Driven two-mode Jaynes–Cummings model: bounds on ⟨a†a⟩

A doublet (σz = ±1, σ₊ = σ₋† = |↑⟩⟨↓|) couples to untruncated oscillators a and b. In units of a's quantum,
H = a†a + b†b + 0.1σz + 0.6(abσ₊ + a†b†σ₋) + 1.5(σ₊ + σ₋).
Enclose ⟨a†a⟩ in the lowest of the states that H connects to |0,1,↓⟩ (no quanta in a, one in b).

Bounds are rounded outwards (lower ones down, upper ones up), and pivots are rounded down. Widths come from the printed numbers.

abσ₊ annihilates |0,1,↓⟩, and σ₊ and a†b†σ₋ alternately generate |0,1,↓⟩, |0,1,↑⟩, |1,2,↓⟩, |1,2,↑⟩, |2,3,↓⟩, …. In this chain d(n) = ⟨n|H|n⟩ and β(n) = ⟨n−1|H|n⟩², counting sites from 0.
|j,j+1,↓⟩: d(2j) = j + (j+1) − 0.1 = 2j + 0.9, β(2j) = 0.36j(j+1).
|j,j+1,↑⟩: d(2j+1) = j + (j+1) + 0.1 = 2j + 1.1, β(2j+1) = 2.25.
Thus d = 0.9, 1.1, 2.9, 3.1, 4.9, 5.1, 6.9, 7.1, … and β = 0, 2.25, 0.72, 2.25, 2.16, 2.25, 4.32, 2.25, ….

The lowest state is a trial state for H + εa†a, whose lowest level therefore obeys E(ε) ≤ E(0) + ε⟨a†a⟩. So E(0) is needed from above, and E(±ε) from below. The state ψ = (98, −100, 30, −14, 4, −1) has Σψ² = 20717 and Σdψ² = 8643.6 + 11000 + 2610 + 607.6 + 78.4 + 5.1 = 22944.7, and the links subtract 2(9800√2.25 + 3000√0.72 + 420√2.25 + 56√2.16 + 4√2.25) ≥ 35927.7, so ⟨H⟩ ≤ (22944.7 − 35927.7)/20717 ≤ −0.6266. Its own value of a†a, (900 + 196 + 32 + 2)/20717 ≈ 0.0545, is no bound.

For ε = 0.05, d(2j) = 2.05j + 0.9 and d(2j+1) = 2.05j + 1.1. For any weight q > 0, a link can lower the energy by at most qψ(n)² + (β/q)ψ(n−1)², by a completed square. So H ≥ diag R, with R(n) = d(n) − q(n) − β(n+1)/q(n+1) and q(0) = 0. The weights q(2j) = 1.5(j+1) and q(2j+1) = 3 give, for n ≥ 1,
R(2j) = 2.05j + 0.9 − 1.5(j+1) − 0.75 = 0.55j − 1.35,
R(2j+1) = 2.05j + 1.1 − 3 − 0.24(j+1) = 1.81j − 2.14.
Beyond site 5, R(n) ≥ R(6) = 0.3 ≥ x = −0.6243, so there the pivots of H − x, eliminated inwards by p(n) = d(n) − x − β(n+1)/p(n+1), are at least q(n). From q(6) = 6, rounding down:
p(5): 5.8243 − 4.32/6 → 5.1043
p(4): 5.6243 − 2.25/5.1043 → 5.1834
p(3): 3.7743 − 2.16/5.1834 → 3.3575
p(2): 3.5743 − 2.25/3.3575 → 2.9041
p(1): 1.7243 − 0.72/2.9041 → 1.4763
p(0): 1.5243 − 2.25/1.4763 → 0.0002
All are positive, so E(0.05) ≥ −0.6243.

For ε = −0.05, d(2j) = 1.95j + 0.9 and d(2j+1) = 1.95j + 1.1. The same q gives R(2j) = 0.45j − 1.35 and R(2j+1) = 1.71j − 2.14. Beyond site 5, R(n) ≥ R(6) = 0 ≥ x = −0.6296, and from q(6) = 6:
p(5): 5.6296 − 4.32/6 → 4.9096
p(4): 5.4296 − 2.25/4.9096 → 4.9713
p(3): 3.6796 − 2.16/4.9713 → 3.2451
p(2): 3.4796 − 2.25/3.2451 → 2.7862
p(1): 1.7296 − 0.72/2.7862 → 1.4711
p(0): 1.5296 − 2.25/1.4711 → 0.0001
So E(−0.05) ≥ −0.6296.

Hence ⟨a†a⟩ ≥ (−0.6243 + 0.6266)/0.05 = 0.046 and ⟨a†a⟩ ≤ (−0.6266 + 0.6296)/0.05 = 0.06. With more digits in the energies, and ⟨a†a⟩ ≈ 0.0533 as the scale:
last site kept | ε | lower | upper | width/⟨a†a⟩
2 | ±0.1 | −0.23 | 0.32 | 10
2 | ±0.01 | −2.66 | 2.75 | 102
2 | ±0.001 | −27.0 | 27.1 | 1015
5 | ±0.1 | 0.0504 | 0.0565 | 0.11
5 | ±0.01 | 0.0489 | 0.0578 | 0.17
5 | ±0.001 | 0.011 | 0.095 | 1.6
9 | ±0.1 | 0.0508 | 0.0561 | 0.099
9 | ±0.01 | 0.05308 | 0.05361 | 0.0099
9 | ±0.001 | 0.053313 | 0.053367 | 0.0010

The curvature −E″(0) ≈ 0.052 adds about 0.052|ε| to the width at small ε, while errors in the energies are divided by |ε|. From the row with last site 9 and ε = ±0.001, 0.053313 ≤ ⟨a†a⟩ ≤ 0.053367.